Ground-state bootstrap of two planar rotors with antiferromagnetic coupling

The angles φⱼ have period 2π, and nⱼ = −i ∂/∂φⱼ has no cut-off. H = n₁² + 0.5n₂² + V, with
  V = −2 cos 2φ₁ + 4 cos(φ₁ − φ₂) − 2 cos 2φ₂.
Bound the ground energy E₀ on both sides.

Bounds are rounded outwards (lower ones down, upper ones up). Gaps and growth factors come from the printed numbers.

The ground state is invariant under (φ₁, φ₂) → (−φ₁, −φ₂) and (φ₁, φ₂) → (φ₁ + π, φ₂ + π). For an angle θ, write i[H, θ] = 2κm with [θ, m] = i, and V′ = i[m, V]. The stationarity of m sin tθ is the recursion 2κt⟨m cos tθ m⟩ = ⟨V′ sin tθ⟩ − ½κt³⟨cos tθ⟩. For instance, at t = 1:
  θ = 2φ₁: κ = 4, m = 0.5n₁, V′ = 2 sin 2φ₁ − 2 sin(φ₁ − φ₂)
    ⟨m cos θ m⟩ = 0.125 − 0.25⟨cos 2φ₁⟩ − 0.125⟨cos(φ₁ + φ₂)⟩ − 0.125⟨cos 4φ₁⟩ + 0.125⟨cos(3φ₁ − φ₂)⟩
  θ = φ₁ − φ₂: κ = 1.5, m = (2n₁ − n₂)/3, V′ = (8 sin 2φ₁ − 12 sin(φ₁ − φ₂) − 4 sin 2φ₂)/3
    ⟨m cos θ m⟩ = (−24 + 24⟨cos(φ₁ + φ₂)⟩ − 9⟨cos(φ₁ − φ₂)⟩ − 16⟨cos(3φ₁ − φ₂)⟩ + 24⟨cos(2φ₁ − 2φ₂)⟩ − 8⟨cos(φ₁ − 3φ₂)⟩)/36
  θ = 2φ₂: κ = 2, m = 0.5n₂, V′ = 2 sin(φ₁ − φ₂) + 2 sin 2φ₂
    ⟨m cos θ m⟩ = 0.25 − 0.25⟨cos(φ₁ + φ₂)⟩ − 0.25⟨cos 2φ₂⟩ + 0.25⟨cos(φ₁ − 3φ₂)⟩ − 0.25⟨cos 4φ₂⟩

For a real periodic F, H is the local energy ε = (H exp F)/exp F plus a positive form in the operators ∂ⱼ − ∂ⱼF. Take
  F = 0.4 cos 2φ₁ − 0.6 cos(φ₁ − φ₂) + 0.6 cos 2φ₂
  ∂₁F = −0.8 sin 2φ₁ + 0.6 sin(φ₁ − φ₂)
  ∂₂F = −0.6 sin(φ₁ − φ₂) − 1.2 sin 2φ₂
  ε = −0.95 − 0.4 cos 2φ₁ + 0.84 cos(φ₁ + φ₂) + 3.1 cos(φ₁ − φ₂) − 0.8 cos 2φ₂ + 0.32 cos 4φ₁ − 0.48 cos(3φ₁ − φ₂) + 0.27 cos(2φ₁ − 2φ₂) − 0.36 cos(φ₁ − 3φ₂) + 0.36 cos 4φ₂
A sum of squares proves ε ≥ −4.9, so E₀ ≥ −4.9. With more harmonics,
  F = 0.24 cos 2φ₁ − 0.42 cos(φ₁ + φ₂) − 1.07 cos(φ₁ − φ₂) + 0.45 cos 2φ₂ + 0.04 cos(3φ₁ − φ₂) − 0.02 cos 4φ₂
  ε = −1.317875 − 0.6655 cos 2φ₁ + 0.3651 cos(φ₁ + φ₂) + 2.728 cos(φ₁ − φ₂) − 1.2887 cos 2φ₂ + 0.0732 cos 4φ₁ − 0.2196 cos(3φ₁ + φ₂) − 0.1336 cos(3φ₁ − φ₂) + 0.1323 cos(2φ₁ + 2φ₂) + 0.900675 cos(2φ₁ − 2φ₂) − 0.2318 cos(φ₁ + 3φ₂) − 0.4983 cos(φ₁ − 3φ₂) + 0.0425 cos 4φ₂ + 0.0576 cos(5φ₁ − φ₂) − 0.1498 cos(4φ₁ − 2φ₂) + 0.0016 cos(3φ₁ + 3φ₂) + 0.018 cos(3φ₁ − 3φ₂) + 0.0168 cos(φ₁ + 5φ₂) + 0.0428 cos(φ₁ − 5φ₂) − 0.036 cos 6φ₂ + 0.0076 cos(6φ₁ − 2φ₂) − 0.0016 cos(3φ₁ − 5φ₂) + 0.0016 cos 8φ₂
Now ε ≥ −4.53, so E₀ ≥ −4.53.

At level L, an operator O combines products of up to L of V's exponentials, and of up to L − 1 with one nⱼ. Every state has ⟨O†O⟩ ≥ 0, and the ground state is stationary and has ⟨O†[H, O]⟩ ≥ 0 too. The least and greatest ⟨H⟩ that they allow bound E₀, by exactly checked semidefinite duals. The gap is from the lower bound to the best trial energy, relative to the zero-point energy, E₀ − min V ≈ 3.78.

L | operators | lower, from ⟨O†O⟩ alone | lower | upper | gap | seconds
1 | 9 | −4.55 | −4.51 | none | 0.075 | 0.08
2 | 35 | −4.244 | −4.2299 | −2.86 | 0.0014 | 0.4
3 | 85 | −4.2275 | −4.224667 | −4.146 | 1.1×10⁻⁵ | 7

Trial states give E₀ ≤ −4.153 (a product state) and E₀ ≤ −4.224627 (all |nⱼ| ≤ 15). With constraints left out at level 2:

restriction | lower | distance from the best trial energy grows by
only multiples of one term's angle | −4.240 | ×2.9
⟨O†[H, O]⟩ ≥ 0 only at level 1, stationarity kept | −4.241 | ×3.1
no product of two exponentials | −4.256 | ×5.9
no new operator uses 2φ₁ | −4.240 | ×2.9
no new operator uses φ₁ − φ₂ | −4.255 | ×5.8

The constraints bound other means too. The last two columns are uncertified.

mean of | certified at level 2, with ⟨H⟩ ≤ the trial energy | an optimum of ⟨O†O⟩ ≥ 0 at level 1 | product state
cos(φ₁ − φ₂) | [−0.8370, −0.8329] | −0.84 | −0.81
cos 2φ₁ | [0.5859, 0.5939] | 0.61 | 0.61
cos 2φ₂ | [0.691, 0.702] | 0.69 | 0.72
n₁² | [0.962, 0.986] | 0.81 | 1.00
n₁n₂ | [−0.260, −0.236] | −0.23 | 0 within 10⁻⁴
n₂² | [1.411, 1.461] | 1.18 | 1.49

Second-order perturbation theory gives −6.83, which is provably too low. The harmonic approximation min V + ½Σω, with min V ≈ −8 and ω ≈ 3.12, 5.12, gives −3.88, which is provably too high.